Stability against breakup of an exciton on a neutral donor with hole mass 1 and electron mass 20

Four point charges move in continuous three-dimensional space, with H = Σ pᵢ²/2mᵢ + Σᵢ<ⱼ qᵢqⱼ/rᵢⱼ and ħ = 1. Particles 1 to 4 have charges +1, −1, −1, +1 and masses ∞, 20, 20, 1. E is the bottom of the spectrum, with identical particles symmetric in space. Labels such as 12 name groups of particles. Is there a bound state, and by how much?

All bounds are rounded outwards (lower ones down, upper ones up), with T and the required −V rounded up. Percentages come from the printed numbers and, except the first trial function's, are rounded down.

By the HVZ theorem the continuum starts at the lowest breakup into two fragments. A trial energy proves binding only against lower bounds on those. A fragment with no attraction counts as 0, and a pair with attraction −g/r and ν = 1/mᵢ + 1/mⱼ has −g²/(2ν). Triples are bounded below by a verified local energy (Barta) or by their pairs. Upper bounds come from Gaussians or from their own breakups. Rounded outwards:
12, 13: g = 1, ν = 0.05, energy −10
24, 34: g = 1, ν = 1.05, energy [−0.4762, −0.4761]
123: [−10.6061, −10.5549], at least 5.5% below its pair 12
124, 134: [−10.0124, −10.0000], not shown to be below its pair 12
234: [−0.5377, −0.5360], at least 12% below its pair 24

The breakups, up to symmetry, are:
fragments | their charges | energy
123 + 4 | −1, +1 | [−10.6061, −10.5549]
12 + 34 | 0, 0 | [−10.4762, −10.4761]
124 + 3 | +1, −1 | [−10.0124, −10.0000]
234 + 1 | −1, +1 | [−0.5377, −0.5360]
14 + 23 | +2, −2 | 0
The lowest is 123 + 4. If the lowest breakup has oppositely charged fragments, their 1/r tail binds them. So it's enough to get below the breakups whose fragments aren't oppositely charged, which lie at or above −10.4762 (12 + 34). The fragments 123 + 4 already do, so the system is bound whatever a trial function gives.

A first trial function is exp(−Σ aᵢⱼrᵢⱼ²), with a₁₂ = a₁₃ = 47, a₂₄ = a₃₄ = 0.13 and the rest zero. Its kinetic energy is (3/2)Σaν ≈ (3/2)(2 × 47 × 0.05 + 2 × 0.13 × 1.05) ≈ 7.46. Each ⟨1/r⟩ is √(8/(πΩ)), where Ω is the pair's resistance in a network of conductances aᵢⱼ: Ω₁₂ = Ω₁₃ = 0.02125, Ω₁₄ = 3.857, Ω₂₃ = 0.04244, Ω₂₄ = Ω₃₄ = 3.857. The potential energy is −2 × 10.95 + 0.8125 + 7.746 − 2 × 0.8125 ≈ −14.97. The total, about −7.51, is 29% short of −10.6061.

Sums of such Gaussians, symmetrized and with every aᵢⱼ locally optimized as a random search adds terms, under a growing cap on their widths, give in ball arithmetic the upper bounds U. Margins are relative, and rounded down.
Gaussians | U | margin below −10.6061 | below −10.5549 (no proof) | seconds
1 | −9.29 | −12.5% | −12.0% | 0.02
3 | −10.65 | 0.413% | 0.901% | 0.05
8 | −10.95 | 3.24% | 3.74% | 0.2
20 | −11.0275 | 3.97% | 4.47% | 0.6
60 | −11.0421 | 4.11% | 4.61% | 1.9
200 | −11.0430 | 4.11% | 4.62% | 9.5

U first passes −10.6061 with three Gaussians. The system is bound, by at least 0.436. A separate splitting of H into triples gives E ≥ −11.604, so the binding energy is at most 1.05.

In the last trial state (⟨1/r⟩ is rounded so as to raise the energy, and ⟨r⟩ is uncertified):
pairs | qᵢqⱼ | ⟨1/r⟩ | ⟨r⟩ | ⟨r⟩ of the pair alone
12, 13 | −1 | 13.681 | 0.135 | 0.0750
14 | +1 | 0.95845 | 1.54 | –
23 | +1 | 6.2401 | 0.220 | –
24, 34 | −1 | 0.96058 | 1.54 | 1.58
Its potential energy is thus V ≤ −22.084, and its kinetic energy is found to be T ≤ 105.73/m₂ + 105.73/m₃ + 0.47040/m₄. For other masses the same state, best dilated, gives E ≤ −V²/(4T). That proves binding if it's below each breakup whose fragments don't have opposite charges, since a 1/r tail binds any that do. For example:
change | T | E ≤ | those breakups ≥ | verdict
m₂ × 0.5 | 16.330 | −7.466 | −10.455 (13 + 24) | undecided
m₂ × 0.9 | 11.631 | −10.482 | −10.474 (13 + 24) | bound
m₂ × 1.1 | 10.563 | −11.542 | −11.477 (12 + 34) | bound
m₂ × 2 | 8.4002 | −14.514 | −20.477 (12 + 34) | undecided
m₄ × 0.5 | 11.514 | −10.589 | −10.244 (12 + 34) | bound
m₄ × 0.9 | 11.096 | −10.988 | −10.431 (12 + 34) | bound
m₄ × 1.1 | 11.001 | −11.083 | −10.522 (12 + 34) | bound
m₄ × 2 | 10.809 | −11.280 | −10.910 (12 + 34) | bound
m₂ and m₃ × 0.5 | 21.617 | −5.640 | −5.455 (12 + 34) | bound
m₂ and m₃ × 0.9 | 12.219 | −9.978 | −9.474 (12 + 34) | bound
m₂ and m₃ × 1.1 | 10.083 | −12.092 | −11.479 (12 + 34) | bound
m₂ and m₃ × 2 | 5.7569 | −21.179 | −20.488 (12 + 34) | bound
At the original masses it's enough that −V ≥ 21.646 > √(4 × 11.044 × 10.6061). The repulsions add up to at most 7.199 and can only raise thresholds, so they could all be 6.0% stronger.